Rearrangement and entropy for a lopsided well

(a) A particle on the line has H = −d²/dx² + v (ħ²/2m = 1), with v = 3|x|/2 for x < 0 and v = 2x for x > 0. Enclose its lowest energy E₀.
(b) As in (a), with v = 4x in place of 2x.

Bounds are rounded outwards (lower ones down, upper ones up), and the constant 1.018 is rounded down. Gaps and percentages come from the rounded numbers as printed.

(a) The set v < s has the length 2s/3 + s/2 = 7s/6, as it has for V = 12|x|/7. Symmetric decreasing rearrangement of ψ raises neither the kinetic nor the potential energy when v is replaced by V, so V's ground level is below E₀. By the first zero of Ai′, V's ground level exceeds 1.018·(12/7)^(2/3) > 1.4581.

The logarithmic Sobolev inequality and Gibbs's principle give βE₀ ≥ 1 + ln(√(πβ)/Z), where Z = ∫e^(−βv). Here Z = (7/6)/β. At β = 1, the entropy bound is E₀ ≥ [1 + (3/2)ln(1) + ln((6/7)√π)] = 1 + ln(6√π/7) > 1.4182.

Join exp(−x²/(2α²)) on the left to exp(−x²/(2δ²)) on the right. The joined Gaussian has the energy 1/(2αδ) + (3α²/2 + 2δ²)/(√π·(α + δ)), and α = 7/6 and δ = 1 give E₀ ≤ 3/7 + 97/(52√π) < 1.4811.

So 1.4581 ≤ E₀ ≤ 1.4811, a gap of 1.6% of the zero-point energy. Numerically (uncertified) E₀ ≈ 1.46263. On the same scale the lower bounds 1.4581 and 1.4182 miss it by 0.31% and 3.0%, and the upper by 1.3%.

(b) The set v < s has the length 2s/3 + s/4 = 11s/12, as it has for V = 24|x|/11. By the first zero of Ai′, V's ground level exceeds 1.018·(24/11)^(2/3) > 1.712.

Here Z = (11/12)/β. At β = 7/8, the entropy bound is E₀ ≥ [1 + (3/2)ln(7/8) + ln((12/11)√π)]/(7/8) > 1.667.

The joined Gaussian has the energy 1/(2αδ) + (3α²/2 + 4δ²)/(√π·(α + δ)), and α = 4/3 and δ = 2/3 give E₀ ≤ 9/16 + 20/(9√π) < 1.817.

So 1.712 ≤ E₀ ≤ 1.817, a gap of 6.0% of the zero-point energy. Numerically (uncertified) E₀ ≈ 1.7572. On the same scale the lower bounds 1.712 and 1.667 miss it by 2.6% and 5.1%, and the upper by 3.4%.